Building the Kantorovich potential of five electrons on 10 sites of a simple cubic lattice

A finite lattice model has five electrons, at most one per site. The sites are A (0,0,0), B (1,0,0), C (0,1,0), D (0,2,0), E (0,0,1), F (1,0,1), G (0,1,1), H (0,2,1), J (1,2,1), K (2,2,1). The Coulomb pair energy 60/r is rounded to w = 60, 42, 35, 30, 27, 24, 21, 20 at squared distances r² = 1, 2, 3, 4, 5, 6, 8, 9. The mean occupations are ρ = A 0.2, B 0.2, C 0.4, D 0.8, E 0.6, F 0.8, G 0.8, H 0.6, J 0.4, K 0.2. A plan is a mixture of configurations (lists of occupied sites) with these means, and V is the least mean repulsion of any plan. No quantum state with these occupations has less.

The pair energies are
   B  C  D  E  F  G  H  J  K
A 60 60 30 60 42 42 27 24 20
B    42 27 42 60 35 24 27 24
C       60 42 35 60 42 35 24
D          27 24 42 60 42 27
E             60 60 30 27 21
F                42 27 30 27
G                   60 42 27
H                      60 30
J                         60

Given any potential u on the sites, call a configuration's repulsion minus its sum of u its net energy. If c is the lowest of the 252 net energies, averaging gives V ≥ c + Σ u_i ρ_i. Start from the Hartree potential Σ_{j≠i} w_ij ρ_j, rounded: u = A 193, B 182, C 214, D 163, E 188, F 157, G 201, H 193, J 180, K 138. The lowest is BCEHK, with c = 321 − 182 − 214 − 188 − 193 − 138 = −594, so V ≥ −594 + 905.6 = 311.6.

If every lowest configuration has at most k electrons in a set S, but ρ(S) > k, raising u on S by δ gains δ(ρ(S) − k), until a fuller configuration ties. Each step scans many sets for an S with a large gain. It lists the configurations that are lowest, then one that ties with them soonest and its present net energy.
1. S = DEFGH has ρ = 3.6 but gets 2 from BCEHK. BDEGH has 4 there, at 407 − 182 − 163 − 188 − 201 − 193 = −520, so δ = 74/2 = 37. Now u = (193, 182, 214, 200, 225, 194, 238, 230, 180, 138), c = −668, V ≥ 370.8.
2. S = CDFGJ has ρ = 3.2 but gets at most 2 from BCEHK, BDEGH. ADFGH has 3 there, at 396 − 193 − 200 − 194 − 238 − 230 = −659, so δ = 9. Now u = (193, 182, 223, 209, 225, 203, 247, 230, 189, 138), c = −686, V ≥ 381.6.
3. S = CDGHJK has ρ = 3.2 but gets 3 from ADFGH, BDEGH. CEGHK has 4 there, at 396 − 223 − 225 − 247 − 230 − 138 = −667, so δ = 19. Now u = (193, 182, 242, 228, 225, 203, 266, 249, 208, 157), c = −743, V ≥ 385.4.
4. S = EFGJ has ρ = 2.6 but gets 2 from ADFGH, BDEGH, CEGHK, CFGHK. CEFHJ has 3 there, at 388 − 242 − 225 − 203 − 249 − 208 = −739, so δ = 4. Now u = (193, 182, 242, 228, 229, 207, 270, 249, 212, 157), c = −751, V ≥ 387.8.
5. S = CD has ρ = 1.2 but gets 1 from ADFGH, BDEGH, CEFHJ, CEGHK, CFGHK, DEFGH. CDEFH has 2 there, at 407 − 242 − 228 − 229 − 207 − 249 = −748, so δ = 3. Now u = (193, 182, 245, 231, 229, 207, 270, 249, 212, 157), c = −754, V ≥ 388.4.
6. S = DJK has ρ = 1.4 but gets 1 from ADFGH, BDEGH, CDEFH, CEFHJ, CEGHK, CFGHK, DEFGH. ADFGJ has 2 there, at 360 − 193 − 231 − 207 − 270 − 212 = −753, so δ = 1. Now u = (193, 182, 245, 232, 229, 207, 270, 249, 213, 158), c = −755, V ≥ 388.8.

The lowest configurations can now be mixed into ρ, and such a plan attains the bound:
probability | configuration | repulsion | sum of u
0.2 | ADFGJ | 30 + 42 + 42 + 24 + 24 + 42 + 42 + 42 + 30 + 42 = 360 | 1115
0.2 | BDEGJ | 27 + 42 + 35 + 27 + 27 + 42 + 42 + 60 + 27 + 42 = 371 | 1126
0.2 | CDEFH | 60 + 42 + 35 + 42 + 27 + 24 + 60 + 60 + 30 + 27 = 407 | 1162
0.2 | CFGHK | 35 + 60 + 42 + 24 + 42 + 27 + 27 + 60 + 27 + 30 = 374 | 1129
0.2 | DEFGH | 27 + 24 + 42 + 60 + 60 + 60 + 30 + 42 + 27 + 60 = 432 | 1187
Hence V = 0.2·360 + 0.2·371 + 0.2·407 + 0.2·374 + 0.2·432 = 388.8, which is 63.28 below the mean field, Σ_{i<j} w_ij ρ_i ρ_j = 452.08. Relative to that 63.28, the gap was 122% initially, 28% after step 1, 5.4% after step 3 and 0.63% after step 5.

Other starting points would have given:
trial potential | u, rounded | lowest | V ≥ | gap
zero | 0, 0, 0, 0, 0, 0, 0, 0, 0, 0 | BDEHK | 312 | 121%
the Fermi–Amaldi potential, 4/5 of Σ_{j≠i} w_ij ρ_j | 154, 145, 171, 130, 150, 125, 161, 154, 144, 110 | BCEHK | 314 | 118%
the potential of ρ less the one unit of charge nearest the site (its own first) | 145, 134, 178, 151, 164, 145, 189, 169, 144, 102 | BCEHK | 366.8 | 35%